Frustrating spins 1 and 7/2 on a bow tie

Sites 1, 2, 4 have spin s = 1; sites 3, 5 have spin s = 7/2. H = Σ J Sᵢ·Sⱼ over 6 bonds:
J = 2 on 2–3, 4–5
J = 1 on 1–2, 1–4
J = x on 1–3, 1–5
As x rises from 0, bound the first point x* at which the ground state's total spin changes.

Bounds are rounded outwards (lower ones down, upper ones up), and the intercepts and slopes of the states' lines are rounded up. Percentages come from the printed bounds.

Write H = A + xB. For x ≤ 0, Lieb–Mattis applies to the sublattices {1,3,5} and {2,4}, of spins 1 + 2×7/2 = 8 and 2×1 = 2, so S = 6. Let E be the lowest energy with S = 6, and F that of the other 10 sectors. Certified diagonalization (<0.1 s) gives, at x = 0:
S | multiplets | energy ≥ | slope ⟨B⟩ ≤
2 | 25 | −18.577 | 1.804
3 | 27 | −18.875 | 3.077
4 | 27 | −19.165 | 4.330
5 | 26 | −19.449 | 5.567
6 | 23 | −19.727 | 6.790
7 | 17 | −11.882 | 6.910
8 | 10 | −3.790 | 6.842
9 | 4 | 5.999 | 7.001
The 3 sectors left out have energy ≥ −18.268.

Split B into solvable pieces, with S(…) summing spins:
  S₁·S(3,5) ≥ −1×(7 + 1) = −8
So B ≥ −8. By Weyl, F ≥ −19.449 − 8x while E's state at x = 0 gives E ≤ −19.726 + 6.79x, so x* ≥ 0.277/14.79 ≥ 0.0187.

E and F are concave, so they lie above their chords and below their states' lines ⟨A⟩ + x⟨B⟩. The spin holds while one of E's lines is under F's chords, and has changed once one of F's lines is under E's chords. A coarse scan first finds the spin changed at x = 0.5, so start there.
x = 0.5: E ≥ −16.342 with line −19.716 + 6.75x, and F ≥ −20.157 (S = 4) with line −16.328 − 7.655x.
  −19.726 + 6.79x minus F's chord is −0.277 at 0 and 3.826 at 0.5, so x* ≥ 0.5×0.277/4.103 ≥ 0.033.
  S = 5's line from x = 0, −19.448 + 5.567x, minus E's chord is 0.279 at 0 and −0.3225 at 0.5, so x* ≤ 0.5×0.279/0.6015 ≤ 0.24.
x = 0.1: E ≥ −19.049 with line −19.726 + 6.783x, and F ≥ −18.893 (S = 5) with line −19.447 + 5.553x.
  [0, 0.1] is safe: at worst, at 0.1, −19.047 < −18.893.
  −19.726 + 6.783x minus F's chord is −0.1547 at 0.1 and 3.8225 at 0.5, so x* ≥ 0.1 + 0.4×0.1547/3.9772 ≥ 0.11.
  −19.447 + 5.553x minus E's chord is 0.1573 at 0.1 and −0.3285 at 0.5, so x* ≤ 0.1 + 0.4×0.1573/0.4858 ≤ 0.23.
x = 0.3: E ≥ −17.694 with line −19.723 + 6.769x, and F ≥ −18.629 (S = 4) with line −16.343 − 7.616x.
  −19.726 + 6.783x minus F's chord is −0.1547 at 0.1 and 0.9379 at 0.3, so x* ≥ 0.1 + 0.2×0.1547/1.0926 ≥ 0.12.
x = 0.2: E ≥ −18.371 with line −19.725 + 6.776x, and F ≥ −18.339 (S = 5) with line −19.445 + 5.538x.
  [0.1, 0.2] is safe: at worst, at 0.2, −18.369 < −18.339.
  −19.725 + 6.776x minus F's chord is −0.0308 at 0.2 and 0.9368 at 0.3, so x* ≥ 0.2 + 0.1×0.0308/0.9676 ≥ 0.203.
  −19.445 + 5.538x minus E's chord is 0.0336 at 0.2 and −0.0896 at 0.3, so x* ≤ 0.2 + 0.1×0.0336/0.1232 ≤ 0.228.
x = 0.24: E ≥ −18.0995 with line −19.7248 + 6.7729x, and F ≥ −18.2262 (S = 0) with line −17.7327 − 2.0557x.
  −19.7248 + 6.7729x minus F's chord is −0.03122 at 0.2 and 0.126896 at 0.24, so x* ≥ 0.2 + 0.04×0.03122/0.158116 ≥ 0.207.
  −17.7327 − 2.0557x minus E's chord is 0.22716 at 0.2 and −0.126568 at 0.24, so x* ≤ 0.2 + 0.04×0.22716/0.353728 ≤ 0.226.
x = 0.22: E ≥ −18.2349 with line −19.7252 + 6.7743x, and F ≥ −18.2275 (S = 5) with line −19.4449 + 5.534x.
  [0.2, 0.22] is safe: at worst, at 0.22, −18.234 < −18.228.
  −19.7252 + 6.7743x minus F's chord is −0.007354 at 0.22 and 0.126832 at 0.24, so x* ≥ 0.22 + 0.02×0.007354/0.134186 ≥ 0.2210.
  −17.7327 − 2.0557x minus E's chord is 0.049946 at 0.22 and −0.126568 at 0.24, so x* ≤ 0.22 + 0.02×0.049946/0.176514 ≤ 0.2257.
x = 0.228: E ≥ −18.1808 with line −19.7251 + 6.7738x, and F ≥ −18.2016 (S = 0) with line −17.7351 − 2.0455x.
  −19.7251 + 6.7738x minus F's chord is −0.007364 at 0.22 and 0.0209264 at 0.228, so x* ≥ 0.22 + 0.008×0.007364/0.0282904 ≥ 0.2220.

So 0.2220 ≤ x* ≤ 0.2257. The width is 1.7% of the lower end, and Weyl's bound reached 8.4% of that end. To first order in x, S = 5 would cross at (−19.449 + 19.727)/(6.79 − 5.567) ≈ 0.227. Classical spins start to cant near 0.250. Further diagonalization finds a ground state with S = 0 at x = 0.227; S = 4 at x = 0.5, 1, 1.5, 2, 3, 5 and 10.